Rydberg blockade on a king's graph with vacancies (9 atoms), at detuning Δ = 6

9 atoms sit on a square grid of spacing 1 (dots are empty):
  1  .  2  3
  .  4  5  6
  7  8  9  .
A radius of 1.6 blockades 17 pairs: 1–4, 2–3, 2–4, 2–5, 2–6, 3–5, 3–6, 4–5, 4–7, 4–8, 4–9, 5–6, 5–8, 5–9, 6–9, 7–8, 8–9. No such pair may be doubly excited. In units of half the Rabi frequency, H = −Σ σˣᵢ − Δk on the allowed configurations, where k counts excited atoms and Δ = 6. Bound the lowest energy E₀.

Bounds, including those on Hψ/ψ, ⟨k⟩ and the cliques' levels, are rounded outwards (lower ones down, upper ones up). Widths come from the printed bounds.

Keeping the blockade only inside the cliques {1}, {2,3,5,6}, {4,8,9}, {7} enlarges the space, which can only lower the energy. Each clique is then a superatom whose drive grows as √size, with lowest level −(6 + √(36 + 4×4))/2 > −6.606, −(6 + √(36 + 4×3))/2 > −6.465 and −(6 + √(36 + 4×1))/2 > −6.163, so E₀ ≥ −6.606 − 6.465 − 2×6.163 = −25.397.

Off-diagonal elements are ≤ 0, so E₀ ≥ min Hψ/ψ for any ψ > 0 (Barta). The N(k) configurations with k excitations leave at most F(k) atoms free to be excited. Take ψ = 2.5ᵏ. Then Hψ/ψ (last column) is lowest for an excited set that leaves the most free:
k | N | such a set | its free atoms | F | −k/2.5 − 6k − 2.5F ≥
0 | 1 | {} | {1…9} | 9 | −22.5
1 | 9 | {1} | {2,3,5…9} | 7 | −23.9
2 | 19 | {1,7} | {2,3,5,6,9} | 5 | −25.3
3 | 12 | {1,7,9} | {2,3} | 2 | −24.2
4 | 2 | {1,2,7,9} | {} | 0 | −25.6
So this ψ gives E₀ ≥ −25.60. From above, ψ = 8.9ᵏ weights the rows by N×79.21ᵏ, mostly k = 3 (7.0%) and k = 4 (92.8%). The unrounded weights give ⟨k⟩ ≥ 3.9268, so E₀ ≤ −(6 + 2/8.9)⟨k⟩ ≤ −24.44.

Now let ψ be any function of k. Barta gives E₀ ≥ −25.31 if every ratio r(k) = ψ(k+1)/ψ(k) has F(k)r(k) ≤ 25.31 − 6k − k/r(k−1). Rounding each down:
  r(0) = 25.31/9 → 2.812
  r(1) = (25.31 − 6 − 1/2.812)/7 → 2.707
  r(2) = (25.31 − 12 − 2/2.707)/5 → 2.514
  r(3) = (25.31 − 18 − 3/2.514)/2 → 3.058
and finally 25.31 − 24 − 4/3.058 ≈ 0.0020 ≥ 0. This is a tridiagonal eigenproblem with squared off-diagonals (k+1)F(k) = 9, 14, 15, 8. Rayleigh's upper bound replaces F(k) by its mean (k+1)N(k+1)/N(k), giving 9, 2²×19/9 ≈ 8.44, 3²×12/19 ≈ 5.68, 4²×2/12 ≈ 2.67.

Or each excited atom brings its own factor:
atoms | neighbours | factor | true occupation ≈
1 | 1: {4} | 6.06 | 0.97
7 | 7: {4,8} | 5.87 | 0.97
3 | 3: {2,5,6} | 3.16 | 0.48
2 | 2: {3,4,5,6} | 3.16 | 0.48
6 | 6: {2,3,5,9} | 0.3 | <0.0001
8 | 8: {4,5,7,9} | 0.3 | <0.0001
9 | 9: {4,5,6,8} | 5.72 | 0.97
4 | 4: {1,2,5,7,8,9} | 0.1 | <0.0001
5 | 5: {2,3,4,6,8,9} | 0.15 | <0.0001
Of the 43 configurations, none is worse than the first of these three:
  {4,6} excited, none free: −12 − 1/0.1 − 1/0.3 ≥ −25.334
  {1,5,7} excited, none free: −18 − 1/6.06 − 1/0.15 − 1/5.87 ≥ −25.003
  {5,7} excited, {1} free: −12 − 1/0.15 − 1/5.87 − 6.06 ≥ −24.898
So E₀ ≥ −25.334, against −25.60 with one factor.

Barta's and Rayleigh's bounds, each optimized separately, with parameters counted after symmetry and widths relative to the 0.803952 that driving provably gains below −24:
  ψ(k), from the two tridiagonal eigenvalues (4 parameters): [−25.3083, −24.4465], 107%
  a factor per excited atom (9 parameters): [−24.8269, −24.8039], 2.9%
  × a function of k (12 parameters): [−24.8058, −24.8039], 0.24%
  × a factor per free atom (18 parameters): [−24.803970, −24.803952], 0.0022%
  × pair factors at distance 2 in the blockade graph (28 parameters): [−24.803963, −24.803952], 0.0014%
  eigenvector (all 43 configurations): [−24.803953, −24.803952]

Eigenvectors also give E₀ ≥ −23.8365 at Δ = 5.75 and −25.7739 at 6.25. By concavity in Δ, the ground state's ⟨k⟩ lies between 4(24.803952 − 23.8365) = 3.869808 and 4(25.7739 − 24.803952) = 3.879792. So a measurement finds one of the 2 maximum independent sets with probability ≥ ⟨k⟩ − 3 ≥ 0.869808 (numerically 0.88).